Bounds from closed walks for the Hubbard model on a chain with 10-rings and six sites per cell at n = 1

Spin-½ electrons move on an infinite one-dimensional lattice with sites A, B, C, D, E and F in each cell. Each cell's bonds, with the far end's cell offset in brackets, are of three types:
  α: A–E, B–E, A–C(1), C–B(1)
  β: C–D, E–F
  γ: D–F
Coordination numbers are 2 for A, B, D and F, and 3 for C and E.

  H = −Σ_bonds t T_ij + Σ_sites U d_i,

with T_ij = Σ_σ (c†_iσ c_jσ + h.c.), n_i = n_i↑ + n_i↓ and d_i = n_i↑ n_i↓. Here t = 1 and U = 4. There is n = 1 electron per site, and e is the ground-state energy per site. What do closed walks prove about e and ⟨d⟩?

Bounds are rounded outwards (lower ones down, upper ones up). Gaps come from the printed bounds, as does the percentage after “at least”, which is rounded down.

The Langer–Mattis bound. The lattice is bipartite, so averaging over particle–hole conjugation makes every ⟨n_iσ⟩ = ½. Then b_iσ = (2n_i,−σ − 1)c_iσ has {b, b†} = 1 and ⟨{c, b†}⟩ = 0, so c and b obey Pauli's principle as two orbitals would. Since d = (c†b + b†c)/4 + n_σ/2, H is quadratic in them apart from U/4 per site, and a level ε of the hopping matrix gives the block [[ε, 0.5], [0.5, 0]] for each spin. Filling the negative levels gives
  e ≥ 1 − avg √(ε² + 1),
where avg is the mean over that matrix's spectrum. The Fermi sea in a staggered magnetic field ±Δ has ⟨d_i⟩ = ¼ − m_i², m_i being its staggered shift of ⟨n_i↑⟩. With |U|m² ≥ 2Δm − Δ²/|U|,
  e ≤ 1 + Δ²/4 − avg √(ε² + Δ²).

At wave number k the levels solve ε⁶ − 7ε⁴ + (11 − 2 cos 2k)ε² + (4 cos k)ε − 2 + 2 cos 2k = 0. Let w count the walks of j steps to each site. Then Σw², averaged over the start, is M_2j = avg ε^2j.
  From A (and likewise B), by j:
    1: 1 on E, C(1). Σw² = 2.
    2: 2 on A; 1 on B, F, D(1), B(2). Σw² = 8.
    3: 4 on E, C(1); 1 on C(−1), D, F(1), E(2). Σw² = 36.
    4: 8 on A; 5 on B, F, D(1), B(2); 1 on A(−2), D(−1), C, E(1), A(2), F(2). Σw² = 170.
    5: 18 on E, C(1); 7 on C(−1), E(2); 6 on D, F(1); 2 on B(1); 1 on E(−2), A(−1), F(−1), A(1), D(2), C(3). Σw² = 828.
    6: 36 on A; 25 on B, B(2); 24 on F, D(1); 9 on C, E(1); 8 on A(−2), D(−1), A(2), F(2); 2 on E(−1), C(2); 1 on B(−2), F(−2), D(3), B(4). Σw² = 4128.
  From C (and likewise E), by j:
    1: 1 on A(−1), D, B(1). Σw² = 3.
    2: 3 on C; 1 on E(−1), F, E(1). Σw² = 12.
    3: 4 on A(−1), D, B(1); 1 on B(−1), F(−1), E, A(1), F(1). Σw² = 53.
    4: 12 on C; 6 on E(−1), E(1); 5 on F; 1 on C(−2), D(−1), A, B, D(1), C(2). Σw² = 247.
    5: 18 on A(−1), B(1); 17 on D; 7 on B(−1), F(−1), E, A(1), F(1); 2 on C(−1), C(1); 1 on A(−3), D(−2), D(2), B(3). Σw² = 1194.
    6: 53 on C; 32 on E(−1), E(1); 24 on F; 9 on C(−2), D(−1), A, B, D(1), C(2); 2 on A(−2), B(2); 1 on E(−3), F(−2), F(2), E(3). Σw² = 5931.
  From D (and likewise F), by j:
    1: 1 on C, F. Σw² = 2.
    2: 2 on D; 1 on A(−1), E, B(1). Σw² = 7.
    3: 4 on C; 3 on F; 1 on E(−1), A, B, E(1). Σw² = 29.
    4: 7 on D; 5 on A(−1), E, B(1); 1 on B(−1), C(−1), F(−1), A(1), C(1), F(1). Σw² = 130.
    5: 17 on C; 12 on F; 7 on E(−1), E(1); 6 on A, B; 2 on D(−1), D(1); 1 on A(−2), C(−2), B(2), C(2). Σw² = 615.
    6: 29 on D; 24 on A(−1), E, B(1); 9 on C(−1), F(−1), C(1), F(1); 8 on B(−1), A(1); 1 on A(−3), D(−2), E(−2), D(2), E(2), B(3). Σw² = 3027.
So M_2 = (2 × 2 + 2 × 3 + 2 × 2)/6 = 7/3, M_4 = (2 × 8 + 2 × 12 + 2 × 7)/6 = 9, M_6 = (2 × 36 + 2 × 53 + 2 × 29)/6 = 118/3, M_8 = (2 × 170 + 2 × 247 + 2 × 130)/6 = 547/3, M_10 = 879 and M_12 = 4362.

In x = ε², the square root has negative even derivatives and positive odd ones. So Gauss's quadrature overestimates its mean, and Radau's, with an extra node at x = 0, underestimates it.
  One Gauss node, at M_2: e ≥ 1 − √(7/3 + 1) ≥ −0.8258.
  One Radau node, at M_4/M_2 = 27/7 with weight M_2²/M_4 = 49/81, and Δ = 1.5: 1 + 0.5625 − (32/81) × 1.5 − (49/81)√(27/7 + 2.25) gives e ≤ −0.5250.
More nodes are zeros of the orthogonal polynomials P_(j+1) = εP_j − a_j P_(j−1), with a_j = 7/3, 32/21, 291/224, 4571/3104, 120896/63341, ≈0.98233. Numbers marked ≈ are rounded from exact fractions, which the later steps use. Each sum is of weight × square root, and its bound is certified from unrounded values.
  Gauss, to M_6: 32x² − 165x + 97 = 0 at 0.67668 and 4.47957; 0.56437 × 1.29487 + 0.43563 × 2.34085 ≈ 1.75053, so e ≥ −0.7506.
  Radau, to M_8, Δ = 1.5: 97x² − 643x + 845 = 0 at 1.80641 and 4.82245; 0.25759 × 1.50000 + 0.41342 × 2.01405 + 0.32899 × 2.65941 ≈ 2.09395, so e ≤ −0.5314.
  Gauss, to M_10: 653x³ − 5575x² + 12115x − 3778 = 0 at 0.37310, 3.00621 and 5.15820; 0.43306 × 1.17179 + 0.34975 × 2.00155 + 0.21719 × 2.48157 ≈ 1.74647, so e ≥ −0.7465.
  Radau, to M_12, Δ = 1.5: 1889x³ − 17983x² + 47347x − 27094 = 0 at 0.78919, 3.42636 and 5.30430; 0.15369 × 1.50000 + 0.33675 × 1.74333 + 0.33830 × 2.38251 + 0.17126 × 2.74851 ≈ 2.09431, so e ≤ −0.5318.
Walks of 16 steps give −0.7462 ≤ e ≤ −0.5318, and of 24 or 32 steps give −0.7461 ≤ e ≤ −0.5318, in <0.1 s. By Radau's rule the lower formula is at most −0.7460.

Anderson's bound instead spreads one cell of H − μN over equivalent terms of an operator h on the sites A0 B0 C0 D0 E0 F0, numbered from 1, and takes its lowest level over all particle numbers. Sites are named by position, so B1 is site B of cell 1. The best weights, at μ = 2, round to
  h = −4(T_15 + T_25)/2 − 0.36 T_34 − 1.64 T_56 − T_46 + 8(d_1 + d_2)/2 − 0.08 d_3 + 8.08 d_5 + 2.78 d_4 + 5.22 d_6 − 4(n_1 + n_2)/2 + 0.04 n_3 − 4.04 n_5 − 1.39 n_4 − 2.61 n_6.
With 0, 1, 2, … electrons the lowest levels are about 0.00, −6.53, −11.11, −13.62, −15.29, −16.461, −16.460, −16.461, −15.29, −13.62, −11.11, −6.53, 0.00. The proved minimum gives e ≥ [−16.4611 + 2 × 6]/6 ≥ −0.7436. A separate certificate, not shown, has less rounded coefficients, and its own minimum over all particle numbers gives −0.7435.
Below, U varies, and the best bounds' gap is relative to |upper bound|.
U | Langer–Mattis | cluster | upper bound | gap
1 | −1.1362 | −1.1996 | −1.0949 | 3.8%
2 | −0.9748 | −1.0184 | −0.8553 | 14%
4 | −0.7461 | −0.7435 | −0.5318 | 40%
8 | −0.4887 | −0.4448 | −0.2847 | 56%
16 | −0.2762 | −0.2343 | −0.1448 | 62%
The cluster is better at U = 4, 8 and 16. At large U the two formulas tend to −(14/3)/|U| and −(7/3)/|U|.

At U = 4, a matrix-product state of bond dimension 100 improves the upper bound to −0.6249, so at least 43% of the gap between the two 32-step bounds lies on the upper side. Thus −0.7435 ≤ e ≤ −0.6249. The lower bound comes from the separate certificate for the cluster. Since e is concave in U with slope ⟨d⟩, the chord to U = 8 gives ⟨d⟩ ≥ (−0.4448 + 0.6249)/4 ≥ 0.045, and that to U = 1 gives ⟨d⟩ ≤ (−0.6249 + 1.1362)/3 ≤ 0.171. Uncertified, the lower formula's slope is 0.092, and the best trial state has 0.108.